Density-matrix bounds for SnF⁺ as the orbital space grows

The bond length is set to 1.90 Å. H(M) is the Coulomb Hamiltonian of 8 electrons in the 4 highest filled orbitals of restricted Hartree–Fock/def2-SVP (core potential on Sn) and the first M − 4 of their MP2 natural virtual orbitals, with 11 inner orbitals (6 a₁, 1 a₂, 2 b₁, 2 b₂) kept full. This finite model is defined by its integrals in double precision, and its lower bounds say nothing about the continuum.

Orbitals (C2v labels; main atomic weights; outer means beyond the valence shells):
1 (a₁): σ; F 2p 66%, Sn 5s 29%
2 (b₁), 3 (b₂): F 2pπ
4 (a₁): σ*; Sn 5s 61%, F 2p 24%
5 (a₁): partly outer σ
6 (b₁), 7 (b₂): partly outer π
8 (b₁), 9 (b₂): outer π
10 (a₁): outer σ

E(M) is its lowest singlet eigenvalue, in millihartree (mEh) from the Hartree–Fock determinant Φ, at −312.4748 hartree. How tight are the lower bounds at M = 5, 7, 9 and 10, and does a bound for one space hold in the next?

Energy bounds are rounded outwards (lower ones down, upper ones up), and the tabulated MP2, CCSD and CCSD(T) energies towards E. The gaps and percentages that follow come from the printed numbers, and are rounded up where marked ≤.

⟨H⟩ is linear in the one- and two-electron density matrices (the moments), so its minimum under conditions that every state obeys is a lower bound, here certified in interval arithmetic. The minimizing moments are called the optimum. With annihilators a, occupations n = a†a and their total N, ⟨B†B⟩ ≥ 0 for any linear combination B of monomials aa (D), a†a† (Q) or a†a (G). For aaa (T1) or a†aa (T2), the three-electron terms cancel in ⟨B†B + BB†⟩ ≥ 0. The moments are spin-invariant, and obey the sum rules ⟨X(N − 8)⟩ = ⟨XS_z⟩ = 0 for X = 1 or a†a.

The MP2 occupations of orbitals 5 to 10 are 0.027, 0.025, 0.025, 0.0094, 0.0094, 0.0041. Full CI gives the trial states Ψ, which are numerically exact.
M | determinants | totally symmetric singlet functions | distinct moments | E ≤
5 | C(5,4)² = 25 | 8 | 76 | −15.5754
7 | C(7,4)² = 1,225 | 142 | 209 | −86.396
9 | C(9,4)² = 15,876 | 1,386 | 504 | −121.788
10 | C(10,4)² = 44,100 | 3,588 | 755 | −129.597

Lower bounds, each with its gap over the correlation energy −E(M) and its seconds:
M | DQ | DQG | DQG+T1 | DQG+T1+T2
5 | −15.5755 (≤ 0.00065%, 0.02) | −15.5755 (≤ 0.00065%, 0.03) | −15.5755 (≤ 0.00065%, 0.05) | −15.5755 (≤ 0.00065%, 0.1)
7 | −497 (475%, 0.04) | −89.76 (3.9%, 0.09) | −88.339 (2.2%, 0.3) | −86.606 (0.24%, 1.1)
9 | −1074 (782%, 0.1) | −130.59 (7.2%, 0.2) | −125.67 (3.2%, 0.8) | −122.158 (0.30%, 4.8)
10 | −1347 (939%, 0.3) | −139.76 (7.8%, 0.5) | −135.10 (4.2%, 1.3) | −130.058 (0.36%, 18)
At M = 5 there are only two holes, for which Q is exact.

At M = 7 (moments are uncertified), the DQG optimum violates T1, for example on orbitals 1 [σ], 2, 3 [F 2pπ], 4 [σ*] and 6, 7 [partly outer π]. Take B₁ = a₄↑a₃↑a₂↑, B₂ = a₇↑a₆↑a₁↑ and B₃ = a₇↑a₆↑a₄↑, with {B₁†, B₂} = 0 (braces are anticommutators).
rounded mean of | Ψ | DQG
{B₁†, B₁} = n₂↑n₃↑n₄↑ + (1−n₂↑)(1−n₃↑)(1−n₄↑) = 1 − n₂↑ − n₃↑ − n₄↑ + n₂↑n₃↑ + n₂↑n₄↑ + n₃↑n₄↑ | 0.9750 | 0.9744
{B₂†, B₂} = n₁↑n₆↑n₇↑ + (1−n₁↑)(1−n₆↑)(1−n₇↑) | 0.0072 | 0.0072
{B₃†, B₃} = n₄↑n₆↑n₇↑ + (1−n₄↑)(1−n₆↑)(1−n₇↑) | 0.0052 | 0.0041
{B₁†, B₃} = [n₄↑ + (1−n₄↑)]a†₂↑a†₃↑a₇↑a₆↑ = a†₂↑a†₃↑a₇↑a₆↑ | −0.0349 | −0.0334
{B₂†, B₃} = [n₆↑n₇↑ − (1−n₆↑)(1−n₇↑)]a†₁↑a₄↑ = −(1 − n₆↑ − n₇↑)a†₁↑a₄↑ | −0.0043 | −0.0055
For B = B₁ + 12B₂ + 18B₃, the last column gives ⟨B†B + BB†⟩ = 0.9744 + 144×0.0072 + 324×0.0041 − 36×0.0334 − 432×0.0055 = −0.2388, against 0.5826 in Ψ. Alone, this 3×3 block gives E ≥ −89.67, closing 2.7% of the gap.

At M = 7, the DQG optimum violates T2, for example on orbitals 1 [σ], 2 [F 2pπ], 4 [σ*], 5 [partly outer σ] and 6 [partly outer π]. Take B₁ = a†₆↓a₄↑a₁↑ and B₂ = a†₂↓a₅↑a₄↑.
rounded mean of | Ψ | DQG
{B₁†, B₁} = n₁↑n₄↑(1−n₆↓) + (1−n₁↑)(1−n₄↑)n₆↓ = n₆↓ + n₁↑n₄↑ − n₁↑n₆↓ − n₄↑n₆↓ | 0.9774 | 0.9778
{B₂†, B₂} = (1−n₂↓)n₄↑n₅↑ + n₂↓(1−n₄↑)(1−n₅↑) | 0.0021 | 0.0011
{B₁†, B₂} = [n₄↑ + (1−n₄↑)]a†₁↑a†₂↓a₆↓a₅↑ = a†₁↑a†₂↓a₆↓a₅↑ | −0.0373 | −0.0413
In the last column the cross term's size exceeds the Cauchy–Schwarz limit √(0.9778×0.0011) = 0.0328. For B = B₁ + 18B₂, ⟨B†B + BB†⟩ = 0.9778 + 324×0.0011 − 36×0.0413 = −0.1526, against 0.3150 in Ψ. Alone, this 2×2 block gives E ≥ −89.72, closing 1.2% of the gap.

At M = 9, the DQG optimum violates T1, for example on orbitals 1 [σ], 4 [σ*] and 5 [partly outer σ]. For B = a₅↑a₄↑a₁↑, {B†, B} = n₁↑n₄↑n₅↑ + (1−n₁↑)(1−n₄↑)(1−n₅↑) = 1 − n₁↑ − n₄↑ − n₅↑ + n₁↑n₄↑ + n₁↑n₅↑ + n₄↑n₅↑ has the mean 0.0004 in Ψ, but −0.0013 in that optimum. Alone, this inequality gains next to nothing.

At M = 9, the DQG optimum violates T2, for example on orbitals 1 [σ], 4 [σ*] and 5 [partly outer σ]. Take B₁ = a†₅↓a₅↑a₁↑ and B₂ = a†₅↓a₅↑a₄↑.
rounded mean of | Ψ | DQG
{B₁†, B₁} = n₁↑n₅↑(1−n₅↓) + (1−n₁↑)(1−n₅↑)n₅↓ = n₅↓ + n₁↑n₅↑ − n₁↑n₅↓ − n₅↑n₅↓ | 0.0033 | 0.0024
{B₂†, B₂} = n₄↑n₅↑(1−n₅↓) + (1−n₄↑)(1−n₅↑)n₅↓ | 0.0046 | 0.0021
{B₁†, B₂} = [n₅↑(1−n₅↓) − (1−n₅↑)n₅↓]a†₁↑a₄↑ = (n₅↑ − n₅↓)a†₁↑a₄↑ | 0.0034 | 0.0040
In the last column the cross term's size exceeds the Cauchy–Schwarz limit √(0.0024×0.0021) = 0.0022. For B = B₁ − B₂, ⟨B†B + BB†⟩ = 0.0024 + 0.0021 − 2×0.0040 = −0.0035, against 0.0011 in Ψ. Alone, this 2×2 block gives E ≥ −130.34, closing 2.8% of the gap.

The best bounds enclose the fall in E at each step. The last two columns name the first trial state that lies below the smaller space's lower bound.
step | at least | at most | undercuts DQG | undercuts DQ
5 → 7 | −15.5755 − (−86.396) = 70.8205 | −15.5754 − (−86.606) = 71.0306 | M = 7 | M = 7
7 → 9 | −86.606 − (−121.788) = 35.182 | −86.396 − (−122.158) = 35.762 | M = 9 | none here
9 → 10 | −122.158 − (−129.597) = 7.439 | −121.788 − (−130.058) = 8.27 | none here | none here
So a bound does not carry over: the best one for M = 5, 7 or 9 is provably false in the next space.

Floating-point approximations, and the side of E(M) on which the bounds put them:
M | MP2 | CCSD | CCSD(T)
5 | −11.5 above | −15.5754 undecided | −15.5754 undecided
7 | −87.57 below | −83.7 above | −86.575 undecided
9 | −112.7 above | −119.80 above | −121.46 above
10 | −119.1 above | −127.2 above | −129.20 above
With all 25 virtual orbitals, MP2 gives −186.2.